How a Zeeman field on H polarizes the rest of HBCl⁻

HBCl⁻ lies in the yz plane, with z pointing from B to Cl and H on the +y side. It has B–H = 1.27 Å, B–Cl = 1.96 Å and ∠HBCl = 97°. Ĥ is the Coulomb Hamiltonian of 12 electrons (12 more are frozen) in 9 orbitals: 6a′² 7a′² 8a′² 2a″² 9a′² 10a′² of Hartree–Fock (RHF) in aug-cc-pVDZ, and the 3 virtual combinations closest to the STO-3G space. Its rounded integrals define a finite-basis problem, not the continuum one. Energies are in Eh, with totals counted from E(RHF) = −484.723 Eh. The Fock levels are 6a′ −0.862 (92% on Cl), 7a′ −0.432 (42% on B), 8a′ −0.284 (68% on Cl), 2a″ −0.254 (96% on Cl), 9a′ −0.234 (75% on Cl), 10a′ −0.064 (83% on B), 3a″ 0.421 (96% on B), 11a′ 0.577 (77% on B) and 12a′ 0.814 (58% on B). Percentages are uncertified weights of orbitals on atoms and, below, of vectors in excitations i → a of the RHF determinant (only the largest are listed).

ψ is the lowest of 1316 ¹A′ states (in Cs), with energy E₀. Let O_b be the valence spin S_z on atom b, in Löwdin-orthogonalized projections of the valence STO-3G functions. Adding −εO_a to Ĥ, where a is H, changes ⟨O_b⟩ by εR_b to first order. Bound R_b, first when b is Cl. Bounds are rounded outwards. Widths are taken from the printed bounds; other table entries, intermediate steps and diagnostics use unrounded values.

As an exception, the self-response's ratio to the uncoupled one comes from the printed numbers. Its range is rounded outwards.

R_b = 2⟨f|K⁻¹|g⟩, where K = Ĥ − E₀, and f and g are O_aψ and O_bψ, both triplets. An untimed diagonalization, then verified, supplies ψ and the gap in K ⪰ Δ for each symmetry in which f has a part:
symmetry | states | lowest state | Δ | f consists of | ‖f‖ | ‖g‖ | ⟨f, g⟩
³A′ | 1680 | 96% 10a′ → 11a′ | 0.269 | 44% 7a′ → 12a′ and 22% 8a′ → 12a′ | 0.379 | 0.3551 | 0.0008

For any x and y, with residuals r = f − Kx and s = g − Ky, J = ⟨f, y⟩ + ⟨x, s⟩ is off by ⟨r|K⁻¹|s⟩. As ‖2K⁻¹ − 1/Δ‖ ≤ 1/Δ, R_b lies in 2J + (⟨r, s⟩ ± ‖r‖‖s‖)/Δ (Barnsley–Robinson). With x = y = 0 this is (0.0008272 ± 0.3790×0.3551)/0.269 ≈ [−0.50, 0.51]. Taking x = f/ω, with f's mean excitation energy ω = 0.578, and y likewise, gives 0.0054 + (0.001069 ± 0.07430×0.1444)/0.269 ≈ [−0.031, 0.050]. Later rows make J stationary in larger spaces: the span of O_cψ over all atoms c, or excitations of the determinant. Widths are relative to the uncertified R_b = 0.00799.
x and y | dimension | ms | 2J | centre shift | ± | R_b | relative width | R_a
x = y = 0 | 0 | 7 | 0 | 0.003 | 0.5 | [−0.50, 0.51] | 12600% | [0.00, 1.07]
x ∝ f, y ∝ g | 1 | 13 | 0.0054 | 0.004 | 0.0399 | [−0.031, 0.050] | 1010% | [0.496, 0.538]
span of all O_cψ | 2 | 11 | 0.0054 | 0.0045 | 0.0399 | [−0.031, 0.050] | 1010% | [0.496, 0.538]
singles | 11 | 27 | 0.007 | 0.005 | 0.129 | [−0.12, 0.15] | 3380% | [0.47, 0.68]
up to doubles | 107 | 28 | 0.006 | 0.008 | 0.098 | [−0.09, 0.12] | 2630% | [0.48, 0.67]
up to triples | 502 | 31 | 0.00793 | 0.00032 | 0.00476 | [0.0035, 0.0131] | 120% | [0.5117, 0.5194]
up to quadruples | 1147 | 74 | 0.00796 | 0.00017 | 0.00109 | [0.0070, 0.0093] | 29% | [0.5122, 0.5140]
up to quintuples | 1590 | 140 | 0.0079911 | −0.0000003 | 0.0000012 | [0.007989, 0.007993] | 0.050% | [0.512453, 0.512459]

The 2 vectors made from the correlated ψ give an interval 2.6 times narrower than the 107 excitations of the determinant.

For all atoms, beside the uncertified sum over uncoupled RHF orbitals:
b | bonds from H | ⟨f, g⟩ | uncoupled | x ∝ f, y ∝ g | span of all O_cψ | up to quintuples | first of all the trial spaces to fix the sign
H | 0 | 0.1436 | 0.217 | [0.496, 0.538] | [0.496, 0.538] | [0.512453, 0.512459] | x ∝ f, y ∝ g
B | 1 | −0.1444 | −0.214 | [−0.574, −0.481] | [−0.575, −0.480] | [−0.520450, −0.520444] | x ∝ f, y ∝ g
Cl | 2 | 0.0008 | −0.003 | [−0.031, 0.050] | [−0.031, 0.050] | [0.007989, 0.007993] | up to triples

The signs provably alternate with the number of bonds. The uncoupled estimate has the wrong sign at Cl. By the best bounds on R_a, the self-response is 2.36 to 2.37 times the uncoupled one.